A sum of squares for an Ising–XXZ model on a pentagon

Each site has a spin ½ with Pauli matrices X, Y, Z, and a string is a product of these. Enclose the lowest eigenvalue E₀ of
  (a) H = −Z₁Z₂ − Z₁Z₅ − Z₂Z₃ − Z₃Z₄ − Z₄Z₅ + 2X₂X₃ + 2Y₂Y₃ + 2X₄X₅ + 2Y₄Y₅
  (b) H = 2Z₁Z₂ + 2Z₁Z₅ + 2Z₂Z₃ + 2Z₃Z₄ + 2Z₄Z₅ + X₁X₅ + Y₁Y₅ + X₂X₃ + Y₂Y₃

Bounds are rounded outwards (lower ones down, upper ones up). Unless stated otherwise, percentages come from the rounded numbers as printed.

(a) Giving each term its own lowest eigenvalue, E₀ ≥ −13. The aim is to write the energy as a constant plus squares A†A, whose means cannot be negative. H is unchanged by the site permutation (2 5)(3 4). Average the ground state over the group that this generates, and write ≃ between operators that then have equal means. Then H ≃ −2Z₁Z₂ − 2Z₂Z₃ − Z₃Z₄ + 4X₂X₃ + 4Y₂Y₃. In A†A, two strings with real coefficients leave a cross term only if they commute, and a relative factor i reverses that. Take
  A₁ = 10 − 2Z₁Z₅ − 5Z₃Z₄ + 6Z₄Z₅ + 5X₄X₅ + 7iZ₃X₄Y₅ − 2Z₁Z₃ + 2Z₃Z₅
    A₁†A₁ = 247 − 48Z₁Z₅ − 76Z₃Z₄ + 100Z₄Z₅ + 128X₄X₅ − 48Z₁Z₃ − 82Z₃Z₅ − 4Z₁Z₃Z₄Z₅ − 4Z₁Z₄ − 48Z₁Z₃X₄X₅ + 10Y₄Y₅ ≃ 247 − 48Z₁Z₂ − 76Z₃Z₄ + 100Z₂Z₃ + 128X₂X₃ − 52Z₁Z₃ − 82Z₂Z₄ − 4Z₁Z₂Z₃Z₄ − 48Z₁X₂X₃Z₄ + 10Y₂Y₃
  A₂ = 6Y₂ + 4Y₃ − 2iZ₁X₂ − 3iZ₂X₃ − iX₂Z₃ − iX₃Z₄
    A₂†A₂ = 67 + 54Y₂Y₃ − 24Z₁Z₂ + 44X₂X₃ − 36Z₂Z₃ − 8Z₃Z₄ + 4Z₁Z₃ + 4Z₁X₂X₃Z₄ + 6Z₂Z₄
Let W = A₁†A₁ + 13A₂†A₂, and compare it with the energy term by term:
operator | coefficient in W | in 180H
Z₁Z₂ | −48 + 13·(−24) = −360 | −360
Z₂Z₃ | 100 + 13·(−36) = −368 | −360
Z₃Z₄ | −76 + 13·(−8) = −180 | −180
X₂X₃ | 128 + 13·44 = 700 | 720
Y₂Y₃ | 10 + 13·54 = 712 | 720
Z₁Z₃ | −52 + 13·4 = 0 | 0
Z₂Z₄ | −82 + 13·6 = −4 | 0
Z₁Z₂Z₃Z₄ | −4 | 0
Z₁X₂X₃Z₄ | −48 + 13·4 = 4 | 0
1 | 247 + 13·67 = 1118 | 0
So 180H ≃ W − 1118 + 8Z₂Z₃ + 20X₂X₃ + 8Y₂Y₃ + 4Z₂Z₄ + 4Z₁Z₂Z₃Z₄ − 4Z₁X₂X₃Z₄. As ⟨W⟩ ≥ 0 and no string's mean exceeds 1 in size, E₀ ≥ (−1118 − 8 − 20 − 8 − 4 − 4 − 4)/180 = −583/90 ≥ −6.4778.

For an upper bound, take these blocks side by side (unnormalized, with Z = 1 on ↑):
  3|↑↑↓⟩ − 4|↑↓↑⟩ on sites 1, 4 and 5, with ⟨Z₁⟩ = 1, ⟨Z₄⟩ = −7/25, ⟨Z₁Z₅⟩ = 7/25, ⟨X₄X₅⟩ = ⟨Y₄Y₅⟩ = −24/25, ⟨Z₄Z₅⟩ = −1
  4|↑↓⟩ − 3|↓↑⟩ on sites 2 and 3, with ⟨Z₂⟩ = 7/25, ⟨Z₃⟩ = −7/25, ⟨X₂X₃⟩ = ⟨Y₂Y₃⟩ = −24/25, ⟨Z₂Z₃⟩ = −1
A term's mean is the product of its parts' means in the blocks. This gives ⟨H⟩ = −7/25 − 7/25 + 1 − (−7/25)·(−7/25) + 1 + 2·(−24/25) + 2·(−24/25) + 2·(−24/25) + 2·(−24/25) = −6.3184.

Hence −6.4778 ≤ E₀ ≤ −6.3184, a gap of 2.5% of the trial energy's depth below the spectrum's mean (at 0). Numerically (uncertified) E₀ ≈ −6.3717, so the lower bound has 67% of the slack. Of the unrounded lower bound's slack in the ground state, in shares rounded to add up, the squares in turn hold 27%, 6%, and the leftover terms 67%.

(b) Term by term, E₀ ≥ −14. H is unchanged by the site permutation (1 2)(3 5). Average the ground state over the group that this generates, and write ≃ between operators that then have equal means. Then H ≃ 2Z₁Z₂ + 4Z₁Z₅ + 4Z₃Z₄ + 2X₁X₅ + 2Y₁Y₅. Take
  A₁ = 8 + Z₁Z₂ + 3Z₁Z₅ + 3Z₄Z₅ + 2X₁X₅ + 2Y₁Y₅ − Z₂Z₄
    A₁² = 92 + 16Z₁Z₂ + 40Z₁Z₅ + 48Z₄Z₅ + 20X₁X₅ + 20Y₁Y₅ − 16Z₂Z₄ + 16Z₁Z₄ − 4X₁Z₂Z₄X₅ − 4Y₁Z₂Z₄Y₅ ≃ 92 + 16Z₁Z₂ + 40Z₁Z₅ + 48Z₃Z₄ + 20X₁X₅ + 20Y₁Y₅ − 4Z₁X₂X₃Z₄ − 4Z₁Y₂Y₃Z₄
Let W = A₁²:
operator | in W | in 12H
Z₁Z₂ | 16 | 24
Z₁Z₅ | 40 | 48
Z₃Z₄ | 48 | 48
X₁X₅ | 20 | 24
Y₁Y₅ | 20 | 24
Z₁X₂X₃Z₄ | −4 | 0
Z₁Y₂Y₃Z₄ | −4 | 0
1 | 92 | 0
So 12H ≃ W − 92 + 8Z₁Z₂ + 8Z₁Z₅ + 4X₁X₅ + 4Y₁Y₅ + 4Z₁X₂X₃Z₄ + 4Z₁Y₂Y₃Z₄. Thus E₀ ≥ (−92 − 8 − 8 − 4 − 4 − 4 − 4)/12 = −31/3 ≥ −10.3334.

For an upper bound, take these blocks side by side:
  2|↑↓⟩ − 3|↓↑⟩ on sites 1 and 5, with ⟨Z₁⟩ = −5/13, ⟨Z₅⟩ = 5/13, ⟨X₁X₅⟩ = ⟨Y₁Y₅⟩ = −12/13, ⟨Z₁Z₅⟩ = −1
  |↑↓↓⟩ − 2|↓↑↓⟩ on sites 2, 3 and 4, with ⟨Z₂⟩ = ⟨Z₃Z₄⟩ = −3/5, ⟨Z₄⟩ = ⟨Z₂Z₃⟩ = −1, ⟨X₂X₃⟩ = ⟨Y₂Y₃⟩ = −4/5
This gives ⟨H⟩ = 2·(−5/13)·(−3/5) + 2·(−1) + 2·(−1) + 2·(−3/5) + 2·(−1)·(5/13) − 12/13 − 12/13 − 4/5 − 4/5 = −582/65 ≤ −8.9538.

Hence −10.3334 ≤ E₀ ≤ −8.9538, a gap of 15% of the trial energy's depth below the spectrum's mean (at 0). Numerically E₀ ≈ −9.2078, so the lower bound has 82% of the slack.